Saturation field of competing exchange on the pendant-spin trillium lattice, J = (0.5, −1)

Spins 1/2 sit on the infinite trillium lattice with one extra site hanging from every site. Its 3D cell has eight sites (A1 to A4, B1 to B4), and A2(0,0,−1) is A2 shifted by (0,0,−1) cells. Each cell's 16 bonds form two symmetry classes:
class 1, J₁ = 0.5: A1–A2, A1–A2(0,0,−1), A1–A3, A1–A3(0,1,0), A1–A4, A1–A4(1,0,0), A2–A3, A2–A3(1,0,0), A2–A4(1,0,1), A2–A4(1,−1,1), A3–A4(0,−1,0), A3–A4(0,−1,1) (making a connected net)
class 2, J₂ = −1: A1–B1, A2–B2, A3–B3, A4–B4 (to the pendant sites, making dimers)
H = Σ J Sᵢ·Sⱼ − h Σ Sᶻᵢ counts each bond once, with ħ = 1. Bound h*, the least h at which the fully polarized state is a ground state.

Bounds are rounded outwards (lower ones down, upper ones up), and a tiny safety margin can shift even round values. Gaps come from the printed bounds.

Let p₁, p₂ average the singlet projector Π = 1/4 − S·S by class, and n average ν = 1/2 − Sᶻ. A cell's energy exceeds the polarized state's by −6p₁ + 4p₂ + 8hn. Since 0 ≤ Πᵢⱼ ≤ νᵢ + νⱼ, and the antiferromagnetic couplings sum to 3 at A1 and 0 at B1, h* ≤ 3.

Give a magnon, or one flipped spin, the amplitudes u = 6, 0, −4, −4, 1, 0, −1, −1 on A1, A2, A3, A4, B1, B2, B3, B4, changing sign with each step along the third axis. A bond's Π is then (Δu)²/2, and by class Σ(Δu)² is 4 × 4² + 2 × 6² + 8² + 4 × 10² = 600 and 2 × 3² + 5² = 43. So h* ≥ (0.5 × 600 − 43)/(2 × 71) = 257/142 > 1.809.

This optimized state lies below the polarized one for h under its entry, by interval arithmetic.
state | h* ≥
one magnon, with Bloch phases (0°, 0°, 120°) per cell | 1.856
A search for compact bound states of two, three or four magnons found none that beats one magnon.

Spread the coefficients of −6p₁ + 4p₂ + 8hn over a cluster to make an operator W, perhaps with added terms whose weights cancel over equivalent places. If W ≥ 0, then summing its symmetry copies shows that no state lies below the polarized one, so h* ≤ h. Here is one of 6 clusters tried with tuned weights, the best trade-off of bound and simplicity in its size range:
I, a class-1 triangle with one of its 15 neighbours: A1, A2, A3, B2
The table has the best h at which a search by Newton's method certified each, to 0.001, with the number of free weights in brackets.
cluster | sites | equal weights | tuned weights | added pair terms | added three-site terms | gap relative to 1.856 | seconds
I | 4 | 2.251 | 1.857 (2) | 1.857 (4) | 1.857 (5) | 0.054% | 0.4

At h = 1.86, number the sites of I from 1 to 4 and share out these weights evenly:
Π, class 1, total −6: −4 over 1–2, 2–3; −2 over 1–3
Π, class 2, total 4: 4 over 2–4
ν, A sites, total 7.44: 6.01 over 1, 3; 1.43 over 2
ν, B sites, total 7.44: 7.44 over 4
With 1 to 4 flipped spins, W's lowest levels are 0.0050, 2.8, 8.5, 15. Interval Cholesky factorization proves W ≥ 0.0049 outside the polarized state, where it vanishes, so h* ≤ 1.86. The table's 1.857 comes from a separate certificate at that h, with the weights tuned to seven decimals.

The best upper bound is the table's entry for I with tuned weights, whose certificate isn't printed. So 1.856 ≤ h* ≤ 1.857. The two sides are only 0.001 apart.